Exactly solvable pieces for the spin-5/2 Heisenberg model on the J₁–J₂–J₃ triangular lattice, J = (−1, 1/3, −1/4)

Spins 5/2 sit on the infinite J₁–J₂–J₃ triangular lattice. Its 2D cell has one site (A), and A(1,0) is A shifted by (1,0) cells. Each cell's nine bonds form three symmetry classes:
class 1, J₁ = −1: A–A(1,0), A–A(0,1), A–A(1,−1) (first neighbours, making a connected net)
class 2, J₂ = 1/3: A–A(1,1), A–A(2,−1), A–A(1,−2) (second neighbours, making separate nets)
class 3, J₃ = −1/4: A–A(2,0), A–A(0,2), A–A(2,−2) (third neighbours, making separate nets)
H = Σ J Sᵢ·Sⱼ counts each bond once, with ħ = 1. Bound the ground-state energy per site, e.

Decimal bounds are rounded outwards (lower ones down, upper ones up). Gaps and percentages come from the printed numbers.

Let cₖ be the mean of ⟨S·S⟩ over class k. The classes have 3, 3 and 3 bonds per site, so e = −3c₁ + c₂ − (3/4)c₃. An operator inequality on a small piece, averaged over its symmetry copies, constrains c₁, c₂ and c₃ in any state. Minimizing e under such constraints gives a lower bound. A piece's sites are numbered as listed, and a sum of spins shares its letter with its quantum number.

Single bonds allow −35/4 ≤ c₁, c₂, c₃ ≤ 25/4, so e ≥ −515/16, with the optimum c = (25/4, −35/4, 25/4).

Stars.
(a) On the six-arm star {A, A(1,1), A(−1,−1), A(2,−1), A(−2,1), A(1,−2), A(−1,2)}, K = S₂+…+S₇ and T = S₁+K give S₁·K = (1/2)T(T+1) − (1/2)K(K+1) − 35/8, with minimum −40 at (K, T) = (15, 25/2) (next −75/2 at (14, 23/2), then −35 at (13, 21/2)). Its six bonds of class 2 give 6c₂ ≥ −40, which the last optimum's −105/2 violates.
By c₁ ≤ 25/4, c₃ ≤ 25/4 and (a), e = 3(−c₁) + (3/4)(−c₃) + (1/6)(6c₂) ≥ −75/4 − 75/16 − 20/3 = −1445/48, now at c = (25/4, −20/3, 25/4).

Simplices.
(b) On the triangle {A, A(1,1), A(−1,2)}, T = S₁+S₂+S₃ gives S₁·S₂ + S₁·S₃ + S₂·S₃ = (1/2)T(T+1) − 105/8, with minimum −51/4 at T = 1/2 (next −45/4 at 3/2, then −35/4 at 5/2). Its three bonds of class 2 give 3c₂ ≥ −51/4, which the last optimum's −20 violates.
By c₁ ≤ 25/4, c₃ ≤ 25/4 and (b), e = 3(−c₁) + (3/4)(−c₃) + (1/3)(3c₂) ≥ −75/4 − 75/16 − 17/4 = −443/16, now at c = (25/4, −17/4, 25/4).

Complete multipartite pieces gain nothing, as c = (25/4, −17/4, 25/4) still satisfies all 110 inequalities kept for these pieces, which aren't listed here.

Pieces with weighted inner bonds.
(c) On the triangle {A, A(1,0), A(0,−1)}, K = S₂+S₃ and T = S₁+K give −2S₁·K + S₂·S₃ = −T(T+1) + (3/2)K(K+1), with minimum −75/4 at (K, T) = (4, 13/2) and (5, 15/2) (next −71/4 at (3, 11/2), then −63/4 at (2, 9/2)). Its bonds 1–2, 1–3 (class 1) and 2–3 (class 2), counted with their weights, give −4c₁ + c₂ ≥ −75/4, which the last optimum's −117/4 violates.
(d) The triangle {A, A(1,0), A(0,2)} has the levels of (c). Its bonds 1–2 (class 1), 2–3 (class 2) and 1–3 (class 3), counted with their weights, give −2c₁ + c₂ − 2c₃ ≥ −75/4, which the last optimum's −117/4 violates.
(e) On the tetrahedron {A, A(1,0), A(0,1), A(1,−1)}, K = S₁+S₂, L = S₃+S₄ and T = K+L give −3K·L + 3S₃·S₄ + 2S₁·S₂ = −(3/2)T(T+1) + 3L(L+1) + (5/2)K(K+1) − 175/4, with minimum −175/4 at (K, L, T) = (0, 0, 0), (5, 4, 9) and (5, 5, 10) (next −167/4). Its bonds 1–2, 1–3, 1–4, 2–3, 2–4 (class 1) and 3–4 (class 2), counted with their weights, give −10c₁ + 3c₂ ≥ −175/4, which the last optimum's −301/4 violates.
By (c), (d) and (e), e = (1/4)(−4c₁ + c₂) + (3/8)(−2c₁ + c₂ − 2c₃) + (1/8)(−10c₁ + 3c₂) ≥ −75/16 − 225/32 − 175/32 = −275/16, now at c = (25/4, 25/4, 25/4).

Trial states give upper bounds.
Put all spins up. Then 0 of 3, 0 of 3 and 0 of 3 bonds are antiparallel, so c = (25/4, 25/4, 25/4) and e ≤ −275/16 = −17.1875.

Each row keeps the pieces above it, except in the last column. Gaps run from the exact fractions above to the −275/16 of the collinear state, relative to its magnitude.
pieces added | inequalities kept for these pieces (the strongest for each left side) | e ≥ | gap | e ≥ from these and single bonds
single bonds | 6 | −32.1875 | 87% | −32.1875
stars | 7 | −30.1042 | 75% | −30.1042
simplices | 19 | −27.6875 | 61% | −27.6875
complete multipartite pieces | 110 | −27.6875 | 61% | −30.9375
pieces with weighted inner bonds | 20798 | −17.1875 | 0% | −17.1875
The last column also rests on:
  4c₂ ≥ −30, from equal weights on the square {A, A(1,1), A(2,−1), A(−1,2)} (opposite corners first)
  for complete multipartite pieces, e = 3(−c₁) + (3/4)(−c₃) + (1/4)(4c₂) ≥ −75/4 − 75/16 − 15/2 = −495/16
Of the inequalities kept in all rows together, 20928 aren't printed above, as no bound in the table needs them.

The bounds meet, so e = −275/16 and the collinear state is an exact ground state. With e ≤ −275/16, single bonds and the lettered inequalities force c₁ = 25/4; c₂ = 25/4; c₃ = 25/4.